18 spin-polarized electrons in a three-dimensional parabolic dot

N = 18 spin-polarized electrons have H = Σ½(pᵢ² + rᵢ²) + ΣV(rᵢⱼ) on ℝ³, in oscillator units, with V = 0.25/r for each of 153 pair distances r. This is Hooke's atom with ω = 16 in atomic units. E is the ground-state energy.

Bounds are rounded outwards (lower ones down, upper ones up), and the constants in the Onsager bound in the safe direction. Gaps come from the printed numbers.

Filling shells gives 1 × 1.5 + 3 × 2.5 + 6 × 3.5 + 8 × 4.5 = 66 for V = 0, of which 64.5 is internal. Keeping fractions x of the internal kinetic energy and y of the trap leaves 64.5√(xy).

Tangent: convexity in r² gives 1/r ≥ 3/(2 × 2.9) − r²/(2 × 2.9³). Over 153 pairs that uses 18 × 0.25/2.9³ = 0.18451 of the trap, so E ≥ 1.5 + 64.5√0.81549 + 57.375/2.9, at least 79.53.

Pairs: give them 0.02 of the kinetic energy and 0.2 of the trap, as 0.04p²/18 + 0.2r²/36 + 0.25/r each. Its levels are certified to be at least 0.1395 in odd states. So E ≥ 1.5 + 64.5√(0.98 × 0.8) + 153 × 0.1395 ≥ 79.95. Giving them everything, as Hall and Post do, yields 62.97.

Onsager: centre a countercharge 18 on the centre of mass, ρ = 0, filling a ball of radius 2.8. Its potential is at least 27(1 − ρ²/23.52)/2.8, and its self-energy is 194.4/2.8. Spreading each electron in a ball of radius 2.8/∛18 costs at most 0.9∛18/2.8. As field energy is positive, ΣV + 0.20500 × ½Σρᵢ² ≥ 0.25 × (104.142 − 15.163) up to rounding, so E ≥ 1.5 + 64.5√0.79500 + 22.244, at least 81.25.

From above, average the C(10, 8) determinants of least quanta at internal frequency Ω. By relative quanta q, with 1/r in units of √(Ω/2π):
q | pairs | ⟨1/r⟩ | product
1 | 218/3 | 4/3 | 96.889
3 | 185/3 | 1 | 61.667
5 | 56/3 | 5/6 | 15.556
The sum is 174.112, so the energy is 1.5 + 32.25(Ω + 1/Ω) + 17.365√Ω, and Ω = 0.88 gives E ≤ 82.82.

Relative to the shift 82.82 − 66, the gaps are 20% for the tangent, 17% for pairs and 9.3% for Onsager, so 81.25 ≤ E ≤ 82.82.

For other N:
N | free | tangent point | tangent bound | radius | Onsager | Ω | upper
9 | 26.5 | 2.6 | 30.03 | 2.55 | 30.23 | 0.92 | 30.83
17 | 61.5 | 2.9 | 73.60 | 2.8 | 75.09 | 0.89 | 76.55
19 | 70.5 | 2.9 | 85.52 | 2.8 | 87.51 | 0.88 | 89.19
36 | 164 | 3.3 | 213.77 | 3.15 | 222.70 | 0.83 | 226.65